A sum of squares for spinless fermions on a star with four arms

The c are fermion operators, and n = c†c. There are N particles. Enclose the lowest eigenvalue E₀ of
  H = n₁n₂ + n₁n₃ + n₁n₄ + n₁n₅ − (c†₁c₂ + c†₁c₃ + c†₁c₄ + c†₁c₅ + h.c.); N = 3

Bounds are rounded outwards (lower ones down, upper ones up). Unless stated otherwise, percentages come from the rounded numbers as printed.

The aim is to write the energy as a constant plus squares A†A, whose means cannot be negative. H is unchanged by complex conjugation and the site permutations (2 3 4 5) and (2 3). Average the ground state over the group that these generate, and write ≃ between operators that then have equal means. Then H ≃ −8c†₁c₂ + 4n₁n₂. Take
  A₁ = 6c₁ − 3c₂ − 3c₃ − 3c₄ − c₅ − 2n₁c₅ + 6n₅c₁
    A₁†A₁ = 36n₁ + 9n₂ + 9n₃ + 9n₄ + n₅ + 116n₁n₅ − (18c†₁c₂ + 18c†₁c₃ + 18c†₁c₄ + 6c†₁c₅ − 9c†₂c₃ − 9c†₂c₄ − 3c†₂c₅ − 9c†₃c₄ − 3c†₃c₅ − 3c†₄c₅ − 6n₁c†₂c₅ − 6n₁c†₃c₅ − 6n₁c†₄c₅ + 18n₅c†₁c₂ + 18n₅c†₁c₃ + 18n₅c†₁c₄ + h.c.) ≃ 36n₁ + 28n₂ − 120c†₁c₂ + 72c†₂c₃ + 116n₁n₂ + 36n₁c†₂c₃ − 108n₂c†₁c₃
  A₂ = 7c†₁ + 2c†₂ + 2c†₃ + 2c†₄ + 2c†₅ + n₁c†₂ + n₁c†₃ + n₁c†₄ − n₁c†₅ − 4n₅c†₁
    A₂†A₂ = 65 − 37n₁ − 4n₂ − 4n₃ − 4n₄ − 44n₅ − 5n₁n₂ − 5n₁n₃ − 5n₁n₄ + 43n₁n₅ − (21c†₁c₂ + 21c†₁c₃ + 21c†₁c₄ + 3c†₁c₅ + 4c†₂c₃ + 4c†₂c₄ + 4c†₂c₅ + 4c†₃c₄ + 4c†₃c₅ + 4c†₄c₅ + 5n₁c†₂c₃ + 5n₁c†₂c₄ − n₁c†₂c₅ + 5n₁c†₃c₄ − n₁c†₃c₅ − n₁c†₄c₅ − 12n₅c†₁c₂ − 12n₅c†₁c₃ − 12n₅c†₁c₄ + h.c.) ≃ 65 − 37n₁ − 56n₂ − 132c†₁c₂ − 48c†₂c₃ + 28n₁n₂ − 24n₁c†₂c₃ + 72n₂c†₁c₃
  (Σn − 3) ≃ −3 + n₁ + 4n₂, whose mean is 0
Let W = 2A₁†A₁ + 3A₂†A₂ + 28(Σn − 3), and compare it with the energy term by term:
operator | coefficient in W | in 80H
c†₁c₂ | 2·(−120) + 3·(−132) = −636 | −640
n₁n₂ | 2·116 + 3·28 = 316 | 320
n₁ | 2·36 + 3·(−37) + 28 = −11 | 0
n₂ | 2·28 + 3·(−56) + 28·4 = 0 | 0
c†₂c₃ | 2·72 + 3·(−48) = 0 | 0
n₂c†₁c₃ | 2·(−108) + 3·72 = 0 | 0
n₁c†₂c₃ | 2·36 + 3·(−24) = 0 | 0
1 | 3·65 + 28·(−3) = 111 | 0
So 80H ≃ W − 111 + 11n₁ − 4c†₁c₂ + 4n₁n₂. As ⟨W⟩ ≥ 0 and products of n's have means in [0, 1] and the other terms in [−½, ½], E₀ ≥ (−111 − 2)/80 = −1.4125.

For an upper bound, take the state (unnormalized; a ket lists its sites' occupations, and its own creation operators stand in the order of those sites):
  3|11100⟩ − 2|11010⟩ − |11001⟩ + 2|10110⟩ + |10101⟩ + 6|01110⟩ + 4|01101⟩ − |01011⟩ + |00111⟩ on sites 1, 2, 3, 4 and 5, with ⟨c†₁c₂⟩ = ⟨c†₁c₃⟩ = ⟨c†₁c₄⟩ = ⟨c†₁c₅⟩ = 16/73, ⟨n₁n₂⟩ = ⟨n₁n₃⟩ = 14/73, ⟨n₁n₄⟩ = 8/73, ⟨n₁n₅⟩ = 2/73
This gives −8·(16/73) = −128/73 from the hopping and 2·(14/73) + 8/73 + 2/73 = 38/73 from the interaction. So ⟨H⟩ = −90/73 ≤ −1.2328.

Hence −1.4125 ≤ E₀ ≤ −1.2328, a gap of 10% of the energy that the trial state gains by hopping (1.753). Numerically (uncertified) E₀ ≈ −1.2361, so the lower bound has 98% of the slack. Of the unrounded lower bound's slack in the ground state, in shares rounded to add up, the squares in turn hold 21%, 46%, and the leftover terms 33%.